Zero-point energy of ⁸⁸Sr⁷⁹Br from local energies

The ²Σ⁺ state of ⁸⁸Sr⁷⁹Br, not rotating and with electron spin ignored, is modelled in cm⁻¹ on the whole line by

H = −0.4905 d²/dx² + V, V = 21610y² − 1100y³ + 1400y⁴, y = 1 − e⁻ˣ < 1.

Here x = 1.1(r − 2.788) for a bond length r in Å, and the reduced mass 41.585 u gives the kinetic coefficient K = 0.4905. V was fitted to CCSD(T)/def2-TZVPP energies from 2.52 to 3.12 Å (rms error 0.5 cm⁻¹ about its unrounded minimum) and made to keep a single well outside that range; the rounded numbers define H.

Enclose the lowest eigenvalue E₀, and test the spectroscopic formulas for ⁸⁸Sr⁷⁹Br against it. All claims are about this model, not about experiment.

Bounds, including any figure marked "at least", are rounded outwards (lower ones down, upper ones up). Slacks and percentages come from the printed numbers.

Expanding, V = 21610(x² − 1.051x³ + 0.7245x⁴ + …). Perturbation theory then gives levels Y₀₀ + ωₑ(v + ½) − ωₑxₑ(v + ½)², with ωₑ = 2√(0.4905·21610) = 205.9097375, ωₑxₑ = 0.4826689 and Dunham's constant Y₀₀ = 0.0147593.

A Morse curve D(y − η)² has levels (2v + 1)√(KD)(1 − η) − K(v + ½)². With D = 21397.9 and η = 3.7×10⁻⁵, V minus that curve is about −2.929×10⁻⁵ + 1.583y + 212.1y² − 1100y³ + 1400y⁴, which is at least −0.003 (lowest at y = −0.004). So

E₀ ≥ √(0.4905·21397.9)·0.999963 − 0.4905/4 − 0.003 ≥ 102.31.

For A = d/dx + W(y), H = K A†A + U with U = V − KW² + K(1 − y)dW/dy, so E₀ ≥ min U. A linear W repeats the Morse comparison. A term wy² in W would cancel the −1100y³ at w ≈ −5.34, and keeps U bounded below for |w| < √(1400/0.4905) = 53.4. Take

W = −0.52543 + 209.94y − 5.34y²,
U ≈ 102.8402 − 0.001203y − 6.205y² − 0.2209y³ + 1386y⁴.

U has minima 102.8333 at y = −0.047 and 102.8331 at y = 0.047, so E₀ ≥ 102.833. That removes 97% of the Morse bound's slack. It is still 0.016 under the best upper bound below, 102.8489032. In an uncertified grid solution the discarded K⟨A†A⟩ accounts for under 10⁻⁵ cm⁻¹, and the rest is the mean of U above the bound.

From above, take φ = exp(−209.46x − 210e⁻ˣ). Integrating by parts, 420⟨yⁿ⁺¹⟩ = (1.08 − n)⟨yⁿ⟩ + n⟨yⁿ⁻¹⟩, so ⟨y⟩ = 0.002571, ⟨y²⟩ = 0.0023814422, ⟨y³⟩ = 7.028×10⁻⁶ and ⟨y⁴⟩ = 1.6978×10⁻⁵. The kinetic energy is 0.4905·209.46/2, and

E₀ ≤ ⟨H⟩ ≈ 51.370065 + 51.462965 − 0.007731 + 0.023769, at most 102.84907.

The local energy Hφ/φ ≈ 102.862 + 8.24y − 21.05y² − 1100y³ + 1400y⁴ has variance σ² = 0.10475. Also V ≥ 21390y², which puts E₁ above 306.1. Temple's inequality, E₀ ≥ ⟨H⟩ − σ²/(E₁ − ⟨H⟩), then lowers ⟨H⟩ by 0.10475/(306.1 − 102.84907) ≈ 0.000515, to E₀ ≥ 102.84855.

Now multiply φ by a polynomial F(y). Any positive ψ gives Barta's bound E₀ ≥ min Hψ/ψ, which is the factorization with W = −ψ′/ψ; a linear program chooses F for it. Temple's bound uses the F of lowest energy (Ritz's). Each slack is the distance below 102.8489032, relative to the anharmonic shift |E₀ − ωₑ/2| = 0.106.

degree ≤ | Barta | slack | Temple | slack | Ritz (upper) | time
0 | 44.06 | 55500% | 102.84855 | 0.33% | 102.84907 | 300 ms
2 | 101.37 | 1400% | 102.84856 | 0.32% | 102.84907 | 400 ms
4 | 102.836 | 12% | 102.8489031 | 9.4×10⁻⁵% | 102.8489032 | 500 ms
6 | 102.848885 | 0.017% | 102.8489031 | 9.4×10⁻⁵% | 102.8489032 | 900 ms
8 | 102.8489022 | 0.00094% | 102.8489031 | 9.4×10⁻⁵% | 102.8489032 | 1.1 s

Barta's certificate for degree ≤ 4 is F = 1 − 0.01466y + 0.021y² + 1.788y³ + 1.02y⁴. Its local energy dips to 159 at y = −1.186, 102.8361 at y = −0.047 and 102.8361 at y = 0.048, while φ has an rms width of 0.049 in y. Sturm's theorem shows that neither F nor (H − 102.836)(Fφ)/φ has a root with y ≤ 1.

Barta's bound passes Temple's for φ alone at degree 6. For ⁸⁸Sr⁷⁹Br the best enclosure is 102.8489031 ≤ E₀ ≤ 102.8489032 cm⁻¹. Hence ωₑ/2 = 102.955 is too high by at least 0.10, ωₑ/2 − ωₑxₑ/4 = 102.8342 is too low by at least 0.014 and ωₑ/2 − ωₑxₑ/4 + Y₀₀ = 102.8489608 is too high by at least 5.7×10⁻⁵.

Gaps and ratios use the printed bounds unless stated. Intermediate decimals and uncertified values are each rounded from full precision. The final lower bound is the table's at degree 4, and the worked certificates are lower rungs.